Onsager's lower bound for Gd¹³⁺

Gd¹³⁺ (antimony-like gadolinium) has 51 electrons and a fixed nucleus, with H = Σᵢ(−½∇ᵢ² − 64/rᵢ) + W (continuum, nonrelativistic, atomic units), where W sums 1/rᵢⱼ over 1275 pairs. Bound its lowest energy E by replacing W with a one-electron potential.

Bounds are rounded outwards (lower ones down, upper ones up). Gaps and percentages come from the printed numbers.

The Hartree–Fock determinant [Kr] 4d¹⁰ 4f⁵ ⁶H° gives E ≤ −10771. Its repulsion, 3563, is a spherical Hartree energy of 3792 less X = 229 for exchange and self-interaction. Dropping W leaves hydrogenic shells with 2, 8, 18 and 23 electrons, so E ≥ −64²(2/2 + 8/8 + 18/18 + 23/32) = −15232.

Smear each electron into a unit cloud ∝ exp(−|x − xᵢ|²/s²). By Newton's theorem two clouds repel by at most 1/rᵢⱼ, and the 51 clouds minus any screening charge σ have positive Coulomb energy, a square that we drop. If σ is a sum of Gaussians with charges q and radii a,

W ≥ Σᵢu(rᵢ) − D,  u(r) = Σq erf(r/√(a² + s²))/r − 1/(√(2π)s),  D = ΣΣqq′/√(π(a² + a′²)).

The electrons are now independent, so E is at least the sum of the 51 lowest levels of −½∇² − 64/r + u, less D. One Gaussian, with q = 41.5, a = 0.21 and s = 0.065, makes u = 41.5 erf(r/√0.048325)/r − 1/(0.065√(2π)) and D = 41.5²/(0.21√(2π)) ≤ 3271.81. Sturm counts bound the levels from below, per electron: 1s² −1842.19, 2s² −319.11, 2p⁶ −315.31, 3s² −78.20, 3p⁶ −73.09, 3d¹⁰ −61.39, 4s² −34.87, 4p⁶ −32.72, 4d¹⁰ −28.37, 4f⁵ −22.38, so E ≥ −8084.96 − 3271.81 ≥ −11357.

Mean radii run from 0.024 to 0.67, so let each electron take, at each r, the allowed s that makes u largest. Each row refits the parameters (the first four rows start from the later ones), and its gap is measured from −10771.

Gaussians in σ | total charge | allowed widths | E ≥ | gap | gap/X | seconds
1 | 41.5 | 0.065 | −11357 | 586 | 2.56 | 0.4
4 | 50.7 | 0.055 | −11188 | 417 | 1.82 | 0.4
4 | 50.8 | 0.034, 0.11 | −11057 | 286 | 1.25 | 0.6
4 | 51.13 | 0.028, 0.063, 0.16 | −11020 | 249 | 1.09 | 0.6
1 | 40.1 | all | −11236 | 465 | 2.03 | 0.3
2 | 48.8 | all | −11014 | 243 | 1.06 | 0.3
3 | 50.6 | all | −10990 | 219 | 0.956 | 0.9
4 | 50.7 | all | −10988 | 217 | 0.948 | 1

Of the first row's gap, more Gaussians alone remove 29%, free widths alone 21%, and both 63%.

With the single width 0.055, (q, a) = (1.2, 0.054), (5.5, 0.078), (17.5, 0.17), (26.5, 0.53) gives D ≤ 3519.15 and, per electron, the lower bounds 1s² −1809.23, 2s² −303.75, 2p⁶ −295.77, 3s² −77.36, 3p⁶ −71.94, 3d¹⁰ −59.64, 4s² −27.17, 4p⁶ −24.93, 4d¹⁰ −20.48, 5s² −15.68, 4f³ −15.02, so E ≥ −7668.48 − 3519.15 ≥ −11188.

The last row's (q, a) = (1.7, 0.023), (6.2, 0.067), (16.5, 0.18), (26.3, 0.51) gives D ≤ 3728.71 (the unrounded sum of self-energies near 50.1, 229, 603, 541 and cross terms near 168, 174, 98.8, 601, 358, 905). At a few radii, with one term for each Gaussian and the smeared electron's self-energy last, adding the terms as rounded:

r | best s | u(r) | screened charge 64 − ru
0.01 | 0.016 | 66 + 101 + 103 + 58 − 25 = 303 | 61.0
0.03 | 0.021 | 47 + 94 + 102 + 58 − 19 = 282 | 55.5
0.1 | 0.042 | 16.9 + 57.4 + 91.7 + 57.3 − 9.5 = 213.8 | 42.6
0.3 | 0.099 | 5.7 + 20.7 + 52.9 + 51.4 − 4.0 = 126.7 | 26.0
1 | 0.35 | 1.70 + 6.20 + 16.49 + 25.72 − 1.14 = 48.97 | 15.0

Its lowest levels, beside those of the bare nucleus:

subshell | electrons | −64²/2n² | level ≥ | running sum
1s | 2 | −2048 | −1759.55 | −3519.10
2s | 2 | −512 | −291.78 | −4102.66
2p | 6 | −512 | −279.34 | −5778.70
3s | 2 | −228 | −72.84 | −5924.38
3p | 6 | −228 | −67.10 | −6326.98
3d | 10 | −228 | −56.15 | −6888.48
4s | 2 | −128 | −22.19 | −6932.86
4p | 6 | −128 | −19.86 | −7052.02
4d | 10 | −128 | −15.60 | −7208.02
4f | 5 | −128 | −10.16 | −7258.82

So E ≥ −7258.82 − 3728.71 ≥ −10988, and the gap of 217 is 2.0% of the upper bound's size and 6.1% of the repulsion. Deleting each Gaussian in turn, without refitting, costs 50, 301, 814 and 612.

Evaluating each step in the determinant splits the gap (uncertified):

source | first row | last row
smearing | 247 | 94
square: clouds about their spherical mean | 168 | 119
square: that mean minus σ | 148 | 1
the rest: orbital relaxation, mesh and rounding | 23 | 3

The hole energy, u minus the potential of σ, stands in for exchange. Per electron:

orbital | ⟨r⟩ | s there | exchange | hole energy | ratio
1s | 0.024 | 0.019 | −22.3 | −33.9 | 1.5
2s | 0.10 | 0.042 | −8.99 | −15.7 | 1.7
2p | 0.086 | 0.038 | −8.91 | −17.4 | 2.0
3s | 0.26 | 0.087 | −4.34 | −7.90 | 1.8
3p | 0.25 | 0.084 | −4.19 | −8.27 | 2.0
3d | 0.22 | 0.075 | −4.00 | −8.65 | 2.2
4s | 0.58 | 0.18 | −2.10 | −3.86 | 1.8
4p | 0.59 | 0.19 | −1.95 | −3.83 | 2.0
4d | 0.62 | 0.19 | −1.64 | −3.65 | 2.2
4f | 0.67 | 0.21 | −1.41 | −3.19 | 2.3

Summed over the determinant's electrons, hole energies overshoot exchange by 23, 64, 78 and 44 in shells n = 1, 2, 3 and 4. The gap is 23 times the 4f orbital's binding energy, 9.42, far too coarse for ionization energies.